Rotational levels of ⁷⁴Ge³²S⁺ up to J = 80

For the ²Σ⁺ state of ⁷⁴Ge³²S⁺, with electron spin ignored, let ρ = r/(2.02 Å) > 0 be the scaled bond length and z = 1 − 1/ρ. At rotational quantum number J, in cm⁻¹,

H_J = 0.1851(−d²/dρ² + J(J + 1)/ρ²) + V, V = 391900z² − 569000z³ − 353000z⁴ + 216000z⁵ + 20000000z⁶.

The constant B = 0.1851 belongs to the reduced mass 22.319 u. V was fitted to CCSD(T)/def2-TZVPP energies from 1.84 to 2.32 Å (rms error 2 cm⁻¹ about its unrounded minimum) and made to keep a single well outside that range; the rounded numbers define H_J.

Bound the lowest eigenvalue E(J) for J ≤ 80, and the rotational constant B₀ = 0.1851⟨1/ρ²⟩ of the J = 0 state. All claims are about this model, not about experiment.

Bounds, including the coefficients of linear ones, the range of B₀'s percentage change and any figure marked "at least", are rounded outwards (lower ones down, upper ones up). Gaps and percentages come from the printed numbers.

By Sturm's theorem V ≥ 297600z² for all z < 1. The right side is Kratzer's potential, 297600/ρ² − 595200/ρ + 297600. Its 1/ρ² term joins the centrifugal one, leaving a Coulomb problem at any J. With g = 297600/0.1851 = 1607779.58 and n = ½ + √(g + (J + ½)²),

E(J) ≥ 297600·(1 − g/n²).

At J = 0, n = 1268.482582 and E ≥ 234.6; at J = 80, n = 1271.035253 and E ≥ 1427.8. The curve 297000z², also under V and with its own g = 1604538.09, gives a lower bound β on the next level when n is raised by 1.

Trial functions ρ^p exp(−bρ) have rational moments. For J = 0 take p = 1452.1 and b = 1450, so that (2904.2 − k)⟨zᵏ⁺¹⟩ = (4.2 − 2k)⟨zᵏ⟩ + k⟨zᵏ⁻¹⟩ and ⟨z⟩ = 0.00145, ⟨z²⟩ = 0.000345543, ⟨z³⟩ = 1.02×10⁻⁶, ⟨z⁴⟩ = 3.57×10⁻⁷, ⟨z⁵⟩ = 9.40×10⁻¹⁰ and ⟨z⁶⟩ = 6.13×10⁻¹⁰. The kinetic energy is 0.1851·1450²/2903.2 = 134.050 and ⟨V⟩ = 135.418 − 0.581 − 0.126 + 0.0002 + 0.012. The sum ε, rounded up below, is an upper bound, and with the variance σ² Temple's lower bound is ε − σ²/(β − ε).

J | Kratzer's bound | p | b | ε | σ² | β | Temple's bound
0 | 234.6 | 1452.1 | 1450 | 268.78 | 79.3 | 702.1 | 268.59
20 | 312.2 | 1452.4 | 1450 | 346.31 | 79.0 | 779.6 | 346.12
40 | 537.5 | 1451.2 | 1448 | 571.34 | 79.1 | 1004.3 | 571.15
60 | 909.7 | 1448.6 | 1444 | 943.35 | 79.3 | 1375.7 | 943.16
80 | 1427.8 | 1446.54 | 1440 | 1461.50 | 79.3 | 1892.5 | 1461.31

At J = 80 the gap between the bounds, relative to the rotational energy 1193, is 2.8% with Kratzer's curve (300 ms) and 0.016% with Temple's (60 ms, given β). Mixing in the powers ρ^(p−2) to ρ^(p+2) gives [1461.448883, 1461.448977], or 7.9×10⁻⁶% (4 ms, given β, p and b), and with ρ^(p−4) to ρ^(p+4) the gap is 8.4×10⁻⁸% (6 ms). Those nine functions give 268.724947 ≤ E(0) ≤ 268.724948, 346.254652 ≤ E(20) ≤ 346.254653, 571.284465 ≤ E(40) ≤ 571.284466, 943.300203 ≤ E(60) ≤ 943.300204 and 1461.448963 ≤ E(80) ≤ 1461.448964.

H_J is linear in λ = J(J + 1), so E is a minimum of linear functions and concave in λ. It lies above the chord from λ = 0 to 6480, and below the line given by the J = 0 trial function, whose ⟨1/ρ²⟩ is 2900²/(2904.2·2903.2). For all 81 values of J at once,

268.724 + 0.184062λ ≤ E(J) ≤ 268.78 + 0.184629λ.

At J = 40 (λ = 1640) this reads 570.58568 ≤ E ≤ 571.57156. The chord loses 0.70 there, against 34 for Kratzer's curve.

B₀ is the slope at λ = 0, so it lies between the slopes of the chords on either side. The operator is just as well defined for the unphysical λ = ±¼. Thirteen functions give E ≥ 268.6787893986 at λ = −¼, E ≤ 268.7249472459 at 0 and E ≥ 268.7711050821 at ¼, so 0.184631344 ≤ B₀ ≤ 0.184631390. Zero-point motion thus changes the rotational constant of ⁷⁴Ge³²S⁺ by −0.2532% to −0.2531%. Dunham's first-order estimate, with ω = 2√(0.1851·391900) and a₁ = −569000/391900 − 2, is B + 3B²(1 + a₁)/ω = 0.184632140, too high by at least 7.4×10⁻⁷.

Concavity also makes the rigid rotor E(0) + B₀λ an upper bound. Its certified excess, beside the usual centrifugal estimate (0.1851²/391900)λ², is:

J | excess | estimate
20 | [0.015458, 0.015480] | 0.0154218
40 | [0.235885, 0.235963] | 0.235139
60 | [1.17546, 1.17564] | 1.17112
80 | [3.68709, 3.68740] | 3.6710

At J = 80 the estimate is too low by at least 0.016.

Gaps and ratios use the printed bounds unless stated. Intermediate decimals and uncertified values are each rounded from full precision.